A one-dimensional complex ABC with contact forces

The real line holds one particle A of mass 5 and charge −1, one particle B of mass 3 and charge 1 and one particle C of mass 1 and charge 2. H = Σpᵢ²/2mᵢ + Σgᵢⱼδ(xᵢ − xⱼ) over three pairs (ħ = 1), with the charges' products g(AB) = −1, g(AC) = −2 and g(BC) = 2. Is ABC stable, and where is the bottom E of its spectrum?

Decimal bounds, including those on the binding energy, are rounded outwards (lower ones down, upper ones up). Percentages come from the printed bounds.

A pair of reduced mass μ has the cusp exp(−κ|x|), with κ = −μg: κ(AB) = 1 × 15/8 = 15/8, κ(AC) = 2 × 5/6 = 5/3 and κ(BC) = −2 × 3/4 = −3/2. So AB is bound at −½ × 15/8 × 1 = −15/16 and AC is bound at −½ × 5/3 × 2 = −5/3.

Hall–Post: the internal kinetic energy is the sum of the pairs' relative ones with weights (mᵢ + mⱼ)/9, and each weight divides that pair's energy. Dropping the BC repulsion leaves E ≥ −(15/16)/(8/9) − (5/3)/(2/3) = −455/128 ≥ −3.5547.

Barta: E is at least the least Hψ/ψ of any positive ψ. The product ψ of the three cusps cancels every δ, and decays in each gap at the rate a = Σκ of the pairs spanning it. With vᵢ = −∂ᵢ ln ψ/mᵢ, the three orderings up to reflection have
ordering | a | v | Hψ/ψ = −Σ½mv² | probability
ABC | 85/24, 1/6 | −17/24, 9/8, 1/6 | −1445/1152 − 243/128 − 1/72 = −19/6 | 9/98
ACB | 85/24, 3/8 | −17/24, 19/6, 1/8 | −1445/1152 − 361/72 − 3/128 = −151/24 | 2/49
BAC | 3/8, 1/6 | −1/8, 1/24, 1/6 | −3/128 − 5/1152 − 1/72 = −1/24 | 85/98
The least value, in ACB, proves E ≥ −151/24 ≥ −6.2917. The probabilities go as 1/Πa, and averaging gives E ≤ −1373/2352 ≤ −0.5837.

The v need not be a gradient. Squaring ∂ᵢ + mᵢvᵢ proves E ≥ −max Σ½mv² whenever the separation speeds of two neighbours, before and after their exchange, add up to at least −2g: 2 for AB, 4 for AC and −4 for BC. The optimum rounds to this, with v reversed and negated in mirror images.
ordering | v | Σ½mv²
ABC | −0.55, 0.92, 0 | 2.02585
ACB | −0.37, 1.84, 0 | 2.03505
BAC | −0.55, −0.02, 1.77 | 2.0212
In BAC, for instance, BA has 0.53 + 1.47 = 2 with ABC and AC has 1.79 + 2.21 = 4 with BCA. Hence E ≥ −2.03505.

For an upper bound, let the rate in a gap depend freely on the two groups that it separates: a = 1.7 for A–BC, 0.01 for B–AC and 1.7 for C–AB.
ordering | probability, rounded to sum to 1 | v | Σ½mv² | contacts Σga
ABC | 0.0030 | −0.34, 0, 1.7 | 1.734 | −1.7 + 3.4 = 1.7
ACB | 0.4985 | −0.34, 1.69, 1/300 | 1.717 | −3.4 + 0.02 = −3.38
BAC | 0.4985 | −1/300, −0.338, 1.7 | 1.731 | −0.01 − 3.4 = −3.41
The unrounded entries give E ≤ −1.6561, and sums of 3, 8 and 24 such functions give −1.6664, −1.6666 and −1.6666 (0.58 s).

Against E ≤ −5/3, the energy of separated fragments, relative gaps are 113% for Hall–Post, 278% for Barta and 22% for the unrounded v, whose bound is −2.0275 (8 ms). Dropping the BC repulsion lowers that to −2.643.

Thresholds are −5/3 for B + AC, −15/16 for C + AB and 0 for A + BC. The upper bound is not below the value for B + AC, so stability is left open, but the binding energy cannot exceed 0.3609.